Is there a complete gap above band 2 of a face-centred cubic lattice with space group F4₁32?

An atom in the infinite continuum has H = −∇² + V with

V = 5 (cos x cos y cos z + sin x sin y sin z) − (cos 4x cos 2y − cos 4x cos 2z + cyclic).

Lengths are in units of a/2π and energies of (2πħ/a)²/2m, for a cube of side a. Reciprocal vectors G = (h, j, l) have integer entries that are all even or all odd, and |G|² = h² + j² + l². Bound Δ = min E₃(k) − max E₂(k), over the whole Brillouin zone of the primitive cell. “+ cyclic” adds the two images, under x → y → z → x, of all the terms before it in its sum.

Bounds are rounded outwards (lower ones down, upper ones up), and squared distances are rounded up. Percentages and bounds on Δ come from the printed numbers, unless marked “before rounding” or “by slope”.

Term by term V ≥ −(5×2 + 1×6) = −16, and subdividing the cell proves V ≥ v = −5.01. Treated as separate oscillators (uncertified), the wells give Δ ≈ 3.2.

well at (in units of π) | per primitive cell | V | curvatures κ | quanta √(2κ) | lowest level
(0, 0, 1) | 2 | −5.00 | 5.00, 5.00, 5.00 | 3.16, 3.16, 3.16 | −0.26
(0.05, 1/4, 1.45) | 12 | −4.53 | 14.2, 18.4, 39.4 | 5.33, 6.07, 8.88 | 5.61

Symmetry and time reversal leave 1/48 of the zone, a polyhedron with corners Γ = (0, 0, 0), L = (1/2, 1/2, 1/2), X = (1, 0, 0), U = (1, 1/4, 1/4), K = (3/4, 3/4, 0) and W = (1, 1/2, 0), where |k|² ≤ 5/4. Plane waves up to a cutoff give upper bounds. On the rest H(k) ≥ d(G) = (|G| − |k|max)² − 5.01. If every d exceeds 1.4, subtracting Σ V|G⟩⟨G|V/(d − 1.4) over them (Schur) gives a lower matrix, whose levels below 1.4 are lower bounds at every k. Where a coarse search puts the edges, the two matrices give:

G² up to | waves | least d | E₂ at Γ | E₃ at U
8 | 27 | (√11 − 1.12)² − 5.01 ≈ −0.2 | ≤ 0.398, no lower bound | ≤ 1.039, no lower bound
16 | 65 | (√19 − 1.12)² − 5.01 ≈ 5.5 | [0.187, 0.214] | [0.542, 0.802]
27 | 169 | (√32 − 1.12)² − 5.01 ≈ 15.6 | [0.198, 0.210] | [0.710, 0.733]
40 | 283 | (√43 − 1.12)² − 5.01 ≈ 24.6 | [0.20382, 0.20396] | [0.7184, 0.7208]
56 | 459 | (√59 − 1.12)² − 5.01 ≈ 38.0 | [0.203846, 0.203913] | [0.71902, 0.71927]

With 459 waves, the symmetry points and corners show that Δ ≤ 0.72 − 0.203 = 0.517:

k | levels for V = 0 | lower bands, roughly | E₂ | E₃
Γ | 0, 3 (×8) | −1.61 | [0.203, 0.204] | [1.252, 1.253]
L | 3/4 (×2), 11/4 (×6) | −1.30 | [−0.597, −0.596] | [1.061, 1.062]
X | 1 (×2), 2 (×4) | −0.98 | [−0.978, −0.976] | [0.833, 0.834]
W | 5/4 (×4) | −0.97 | [−0.975, −0.974] | [0.772, 0.773]
U | 9/8 (×3) | −1.08 | [−0.870, −0.869] | [0.719, 0.720]

In between, use that H(k) − |k|² is affine in k. Cut the domain into eight cells and freeze the two lowest states of each centre. Their top Ritz value is at least E₂ and convex in k, so the corners prove E₂ ≤ 0.689:

corners (worst 6 cells) | top Ritz value there
Γ, L, K, (1/2, 1/4, 0) | 0.689, −0.432, −0.674, −0.305
Γ, X, (1/2, 1/8, 1/8), (1/2, 1/4, 0) | 0.660, −0.729, −0.323, −0.328
Γ, L, (1/2, 1/8, 1/8), (1/2, 1/4, 0) | 0.599, −0.455, −0.286, −0.292
(1/2, 1/4, 0), X, U, W | −0.260, −0.862, −0.824, −0.864
(1/2, 1/8, 1/8), X, U, (1/2, 1/4, 0) | −0.288, −0.860, −0.821, −0.280
(1/2, 1/4, 0), L, K, W | −0.317, −0.288, −0.783, −0.836

For E₃, cut the domain afresh, and in each cell add to the lower matrix a large multiple of the projector on the centre's two lowest states. That has rank two, so the least eigenvalue μ is still at most E₃. For any point c, μ − |k − c|² is concave in k, so its least value at the corners bounds the whole cell. With rounded entries this gives E₃ ≥ 0.438:

corners (worst 6 cells) | μ there | c | squared distance to c | least difference
Γ, X, U, (1/2, 1/4, 0) | 0.839, 0.786, 0.627, 0.902 | (0.59, 0.15, 0.15) | 0.394, 0.214, 0.189, 0.041 | 0.438
(3/8, 3/8, 0), L, K, (1/2, 1/4, 0) | 0.870, 0.874, 0.558, 0.857 | (0.73, 0.73, 0.04) | 0.254, 0.318, 0.003, 0.285 | 0.555
(1/2, 1/4, 0), L, U, W | 0.837, 0.791, 0.657, 0.648 | (0.84, 0.46, 0.2) | 0.200, 0.208, 0.073, 0.068 | 0.580
(1/2, 1/4, 0), L, K, W | 0.825, 0.794, 0.631, 0.678 | (0.76, 0.6, 0.14) | 0.210, 0.208, 0.043, 0.088 | 0.586
(1/2, 1/8, 1/8), L, U, (1/2, 1/4, 0) | 0.933, 0.870, 0.623, 0.840 | (0.9, 0.28, 0.27) | 0.206, 0.262, 0.012, 0.234 | 0.606
(1/2, 1/4, 0), X, U, W | 0.883, 0.747, 0.687, 0.673 | (0.99, 0.32, 0.05) | 0.248, 0.105, 0.045, 0.035 | 0.635

Conversely, E₂ ≥ 0.203846 at Γ and E₃ ≤ 0.70614 at (11/16, 43/64, 0), found by the bisection below, so Δ ≤ 0.502294. The slack is the distance to that, as a share of its size. Now bisect the worst cell repeatedly, each half keeping its parent's bound if that is better. Here the corner values and distances aren't rounded. For comparison, the last column uses only that √(E + 5.01) has slope at most 1 in k, with at least as many cells.

cells | max E₂ ≤ | min E₃ ≥ | Δ ≥ | slack | time | Δ ≥, by slope
3 + 3 | 0.909 | 0.361 | −0.548 | 209% | 1.7 s | −5.470
8 + 8 | 0.689 | 0.442 | −0.247 | 149% | 5.8 s | −4.038
40 + 40 | 0.213 | 0.671 | 0.458 | 8.8% | 35 s | −1.426
200 + 200 | 0.20392 | 0.70558 | 0.50166 | 0.13% | 180 s | −0.361

So 0.50166 ≤ Δ ≤ 0.502294, and the gap is complete. Before rounding, the cutoff's uncertainty in the two levels behind the upper bound makes up 37% of this interval. Discarding the cells whose bounds rule them out puts the maximum within 0.0088 of Γ and the minimum within 0.33 of (11/16, 43/64, 0), up to symmetry, so the gap is indirect. The symmetry points and corners alone overestimate Δ by at least 0.719 − 0.204 − 0.5023 = 0.0127. The oscillator estimate is about 6.4 times the gap.

The same proof at other depths gives:

V scaled by | max E₂ | min E₃ | Δ
0.25 | [2.575, 2.576] | [1.310, 1.312] | [−1.266, −1.263]
0.5 | [1.841, 1.842] | [1.297, 1.299] | [−0.545, −0.542]
0.75 | [1.039, 1.040] | [1.082, 1.083] | [0.042, 0.044]
1 | [0.203846, 0.20392] | [0.70558, 0.70614] | [0.50166, 0.502294]

The gap opens between 0.5 and 0.75 times this depth.